Pairing of 28 active electrons in shells of a cubic grain: quasi-spin bounds

Above six frozen levels, the model keeps six levels at ε = 0, 1, 2, 4, 5, 7 (in model units), with room for Ω = 3, 3, 3, 6, 3, 3 time-reversed pairs. All 28 electrons are paired (seniority 0). With p_j pairs in level j, and S₊ = Σ S_j₊ creating a pair in any state,
H = 2 p₂ + 4 p₃ + 8 p₄ + 10 p₅ + 14 p₆ − G S₊S₋, G = 0.8.
Bound the lowest energy E in this sector.

Bounds are rounded outwards (lower ones down, upper ones up), and the terms that go into them to the safe side. Gaps come from the printed numbers, unless stated otherwise.

The levels are quasi-spins 3/2, 3/2, 3/2, 3, 3/2, 3/2, with S_j₊S_j₋ = p_j(Ω_j − p_j + 1). The Fermi sea p = (3, 3, 3, 5, 0, 0) gives E ≤ 58 − 0.8·(3·1 + 3·1 + 3·1 + 5·2) = 42.8. The total quasi-spin is ≤ 21/2, so its Casimir gives S₊S₋ ≤ 14·8 = 112 and E ≥ 58 − 0.8·112 = −31.6. The state φ that attains 112 fills each level to 2/3, and has energy (2/3)·138 − 89.6 ≤ 2.4.

Cauchy–Schwarz. Here the hole ordering S₊S₋ = S₋S₊ + 7 does better. With weights w = 0.13, 0.14, 0.15, 0.27, 0.15, 0.16 of sum 1, S₋S₊ ≤ Σ S_j₋S_j₊/w_j, so H ≥ Σ f_j(p_j) − 5.6 with convex f_j:
f₁ = −(0.8/0.13)(p + 1)(3 − p), increments −6.2, 6.2, 18.5
f₂ = 2 p − (0.8/0.14)(p + 1)(3 − p), increments −3.7, 7.7, 19.1
f₃ = 4 p − (0.8/0.15)(p + 1)(3 − p), increments −1.3, 9.3, 20.0
f₄ = 8 p − (0.8/0.27)(p + 1)(6 − p), increments −3.9, 2.1, 8.0, 13.9, 19.9, 25.8
f₅ = 10 p − (0.8/0.15)(p + 1)(3 − p), increments 4.7, 15.3, 26.0
f₆ = 14 p − (0.8/0.16)(p + 1)(3 − p), increments 9.0, 19.0, 29.0
The 14 smallest increments end at 18.5 (next: 19.0) and give p = (3, 2, 2, 4, 2, 1), so E ≥ 0 − 13.15 − 8 + 2.37 + 4 − 6 − 5.6 ≥ −26.4.

Schur complement. The state φ draws 14 of 21 places without replacement, so its energy variance is (14·7/20)·[1332/21 − (138/21)²] ≤ 99.2. Orthogonal to φ the quasi-spin is ≤ 19/2, so S₊S₋ ≤ 13·7 and H ≥ 58 − 0.8·91 = −14.8. The lower root of (2.4 − E)(−14.8 − E) = 99.2 gives E ≥ −19.4.

Two-level pieces. Write H as a sum of five pieces, each with one step of the spectrum and a share of G, so that E is at least the sum of their minima. With q pairs above level k, a piece is tridiagonal in q, for two quasi-spins that Perron–Frobenius makes maximal.
k | piece | quasi-spins | q | lowest ≥
1 | 2 q − 0.048 S₊S₋ | 3/2, 9 | 11 to 14 | 17.37
2 | 2 q − 0.104 S₊S₋ | 3, 15/2 | 8 to 14 | 6.84
3 | 4 q − 0.28 S₊S₋ | 9/2, 6 | 5 to 12 | −2.45
4 | 2 q − 0.144 S₊S₋ | 15/2, 3 | 0 to 6 | −9.57
5 | 4 q − 0.224 S₊S₋ | 9, 3/2 | 0 to 3 | −19.39
Piece 1 has diagonal (17.632, 19.776, 22.112, 24.64) and off-diagonal −0.048·(√252, √312, √210). Shifted by −17.37, its pivots are 0.262, 0.190, 0.957, 6.8 > 0.
Piece 2 has diagonal (8.72, 10.408, 12.512, 15.032, 17.968, 21.32, 25.088) and off-diagonal −0.104·(√378, √600, √660, 24, √390, √168). Shifted by −6.84, its pivots are 1.88, 1.39, 1.01, 1.15, 5.73, 13.7, 18 > 0.
Piece 5 has diagonal (−15.68, −14.144, −11.712, −8.384) and off-diagonal −0.224·(√210, √312, √252). Shifted by 19.39, its pivots are 3.71, 2.41, 1.17, 0.21 > 0.
Summing all five, E ≥ −7.20.

Barta. No off-diagonal element of H is positive, so E is at least the least local energy Hψ/ψ of any ψ > 0. With the amplitude Π x_j^p_j on each placement of the 14 pairs, Hψ/ψ = Σ 2ε_j p_j − G[14 + (Σ p_j/x_j)(Σ (Ω_j − p_j) x_j)]. For x = 1, 0.916, 0.837, 0.673, 0.582, 0.447, the five lowest of the 511 fillings p and the highest are
(0, 2, 0, 6, 3, 3): 124 − 0.8·(14 + 22.965·6.427) ≥ −5.28
(2, 0, 0, 6, 3, 3): 120 − 0.8·(14 + 22.782·6.259) ≥ −5.28
(3, 3, 2, 0, 3, 3): 86 − 0.8·(14 + 20.5307·4.875) ≥ −5.27
(1, 1, 0, 6, 3, 3): 122 − 0.8·(14 + 22.8731·6.343) ≥ −5.27
(0, 0, 2, 6, 3, 3): 128 − 0.8·(14 + 23.171·6.585) ≥ −5.27
(0, 2, 3, 6, 3, 0): 94 − 0.8·(14 + 19.8376·5.257) ≥ −0.63
So E ≥ −5.28.

The projected BCS state (S₁₊ + 0.9 S₂₊ + 0.81 S₃₊ + 0.64 S₄₊ + 0.56 S₅₊ + 0.43 S₆₊)¹⁴|0⟩/14! has a squared norm of about 6.32, the t¹⁴ coefficient of (1 + t)³ (1 + 0.81 t)³ (1 + 0.6561 t)³ (1 + 0.4096 t)⁶ (1 + 0.3136 t)³ (1 + 0.1849 t)³. It has ⟨p⟩ ≈ 2.47, 2.36, 2.25, 3.87, 1.73, 1.32 and, from unrounded values, Σ 2ε_j⟨p_j⟩ ≤ 80.4723 and ⟨S₊S₋⟩ ≥ 104.8944, so E ≤ 80.4723 − 0.8·104.8944 ≤ −3.443. Barta's least and greatest local energies Hψ/ψ for a converged ψ > 0 (511 components, 30 ms) give −3.449 ≤ E ≤ −3.448, with ⟨p⟩ ≈ 2.47, 2.37, 2.25, 3.86, 1.74, 1.32. That upper bound is a gain of 46.248 on the sea, of which this projected state misses 0.011%.

The column G = 0.8 gives the gap from each lower bound above to −3.448, as a share of that gain. The other two use their own gains, and retuned, unrounded bounds.
method | G = 0.2 | G = 0.8 | G = 3.2 | time
Casimir | 493% | 61% | 12% | <1 ms
Cauchy–Schwarz | 151% | 50% | 41% | 50 ms
Schur | 455% | 34% | 0.48% | <1 ms
two-level pieces | 132% | 8.1% | 0.40% | 70 ms
Barta | 62% | 4.0% | 0.19% | 40 ms